The fourth ²D level of Ar¹⁵⁺, by projecting the repulsion

Ar¹⁵⁺ has three electrons around a clamped point nucleus of charge Z = 18. In the continuum, H = Σᵢ(pᵢ²/2 − 18/rᵢ) + Σᵢ<ⱼ 1/rᵢⱼ hartree. The sector ²D has spin 1/2, L = 2 and even parity, with multiplets at E₁ ≤ E₂ ≤ …. Enclose E₄.

Bounds and ranges are rounded outwards (lower ends down, upper ends up), with levels without repulsion and the blocks' levels rounded down. The shares kept and each step's gap come from the printed numbers.

Without repulsion the orbitals lie at −162/n², and ²D begins with 1s²3d at −342; 1s²4d at −334.125; 1s²5d at −330.48; 1s²6d at −328.5; 1s²7d at −327.307. So E₄ ≥ −328.5. As Z → ∞ the fourth level becomes 1s²6d. The hydrogenic Slater integrals of 1s²6d, in units of Z, are F⁰ = 5/8 for 1s²; F⁰ = 0.02776, G² = 2.212×10⁻⁴ for 1s6d.

For a projector P on pair functions, Cauchy–Schwarz gives 1/r₁₂ ≥ P(P r₁₂ P)⁻¹P (Bazley). With a single function this replaces ⟨1/r₁₂⟩ by 1/⟨r₁₂⟩. At Z = 18 the three pairs of 1s²6d ²D are:
pair | number | ⟨1/r₁₂⟩ | ⟨r₁₂⟩ | share kept
1s² ¹S | 1 | F⁰ = 11.25 | 0.1215 | 73%
1s6d ³D | 3/2 | F⁰ − G²/5 = 0.4989 | 2.835 | 71%
1s6d ¹D | 1/2 | F⁰ + G²/5 = 0.5005 | 2.835 | 70%
Summed over pairs, that keeps 8.94 of a repulsion of 12.2.

Let P cover all pairs from 1s, 3d–6d, so that an electron outside this set feels no repulsion. Lower all omitted orbitals of each l to the first of them, written for instance ≥7d (Fox). This comparison Hamiltonian splits into blocks. The inner block, with all three in the set, has 128 states, starting at −330.198, −323.935, −321.026 and −319.452. The others have infinitely degenerate levels. Here are the lowest few, one for each symmetry of the core, which is named by its largest component:
1s² ¹S + ≥7d: −315.772 − 162/49 ≥ −319.079
1s + ≥2p, ≥2p: −162.000 − 162/4 − 162/4 ≥ −243.000
No such block undercuts −319.452, so E₄ ≥ −319.452.

Next we add hydrogenic shells or compact orbitals r^(l+j) exp(−36r), j = 0, 1, …, whose one-electron levels are also replaced by lower bounds. Compact (1,1) means one s and one p in all. At each step E₄ lies above the lesser of the two block columns, and below full CI in the same orbitals, all verified in interval arithmetic. Gaps are relative to 12.061, the best CI energy's rise above −328.5, and times leave out the integrals and the other moves.
step | added | states | inner block's fourth level | lowest other block | CI | gap | seconds | other moves tried, and their gaps
1 | 1s, 3d–6d | 128 | −319.452 | ¹S + ≥7d at −319.079 | −315.990 | 29% | 0.06 | –
2 | compact (1,1) | 170 | −317.404 | ¹S + ≥7d at −317.031 | −316.057 | 11% | 0.04 | 7d: 26%
3 | compact (2,2,1) | 402 | −316.976 | ¹S + ≥7d at −316.604 | −316.124 | 7.1% | 0.09 | 7d: 8.8%
4 | 7d | 608 | −316.946 | ¹S + ≥8d at −315.829 | −316.376 | 4.7% | 0.09 | compact (3,3,2,1): 5.9%; 4f: 7.1%
5 | compact (3,3,2,1) | 1296 | −316.822 | ¹S + ≥8d at −315.707 | −316.395 | 3.5% | 0.1 | 8d: 4.5%; 4f: 4.7%
6 | compact (5,4,3,2) | 2672 | −316.757 | ¹S + ≥8d at −315.648 | −316.401 | 3.0% | 0.2 | 8d: 3.3%; 4f: 3.5%
7 | compact (7,6,5,4,3) | 9958 | −316.678 | ¹S + ≥8d at −315.584 | −316.409 | 2.2% | 1.7 | 8d: 2.7%; 4f: 3.0%
8 | 8d | 11356 | −316.664 | ¹S + ≥9d at −315.052 | −316.427 | 2.0% | 1.4 | 4f: 2.2%
9 | 9d | 12898 | −316.656 | ¹S + ≥10d at −314.672 | −316.435 | 1.8% | 1.3 | 4f: 2.0%
10 | 10d | 14594 | −316.652 | ¹S + ≥11d at −314.391 | −316.439 | 1.8% | 1.7 | 4f: 1.8%
Thus −316.652 ≤ E₄ ≤ −316.439, from step 10.

These diagnostics are uncertified, and use unrounded values. The last CI state's repulsion of 11.8 comes mainly from the pair symmetries below. The fourth column is the share that the projection misses in each step's own CI state. The last is how far the fourth inner level, whichever state that then is, falls if this symmetry's repulsion is dropped.
symmetry | pairs | repulsion | missed at steps 1–10 | fall
¹S | 1.00 | 10.9 | 27%, 6.6%, 3.3%, 3.3%, 2.4%, 1.9%, 1.3%, 1.3%, 1.3%, 1.3% | 10.9
³D | 1.50 | 0.682 | 31%, 31%, 29%, 12%, 9.5%, 7.1%, 3.5%, 2.7%, 2.3%, 2.0% | 0.667
¹D | 0.50 | 0.228 | 32%, 32%, 29%, 12%, 9.5%, 7.1%, 3.6%, 2.7%, 2.3%, 2.1% | 0.220
In all 0.16 is missed, 89% of it in ¹S pairs, against a last gap of 0.213. Traces aside, the CI state (in brackets, the inner block's) has 2.000 (2.000) s and 1.000 (1.000) d electrons, and in unscreened orbitals it includes 78% (85%) 1s²6d, 15% (8.7%) 1s²7d, 4.9% (3.8%) 1s²5d and 1.1% (0.56%) 1s²8d.

The ²D continuum starts at the lowest ¹S level of Ar¹⁶⁺, which a separate calculation puts in [−312.91, −312.90]. So E₄ is bound by 3.52 to 3.76 hartree (95.7 to 102.4 eV). Step 10's other eigenvalues put E₁ in [−327.330, −327.121], E₂ in [−321.102, −320.889] and E₃ in [−318.220, −318.005]. With the inner block's next level in place of its fourth, the lower bound on E₅ first clears −316.439 at step 4, with −315.994, and reaches −315.705 at step 10, which proves E₅ − E₄ ≥ 0.734.

Beyond first order, Δ = E₄ + (73/72)Z² − 0.68048Z lies in [−0.401, −0.187]. Projection and CI at other charges give:
Si¹¹⁺, Z = 14 (1s, 3d–10d + 25 compact): E₄ in [−189.544, −189.390], Δ in [−0.349, −0.194]
Fe²³⁺, Z = 26 (1s, 3d–10d + 25 compact): E₄ in [−668.201, −667.876], Δ in [−0.505, −0.179]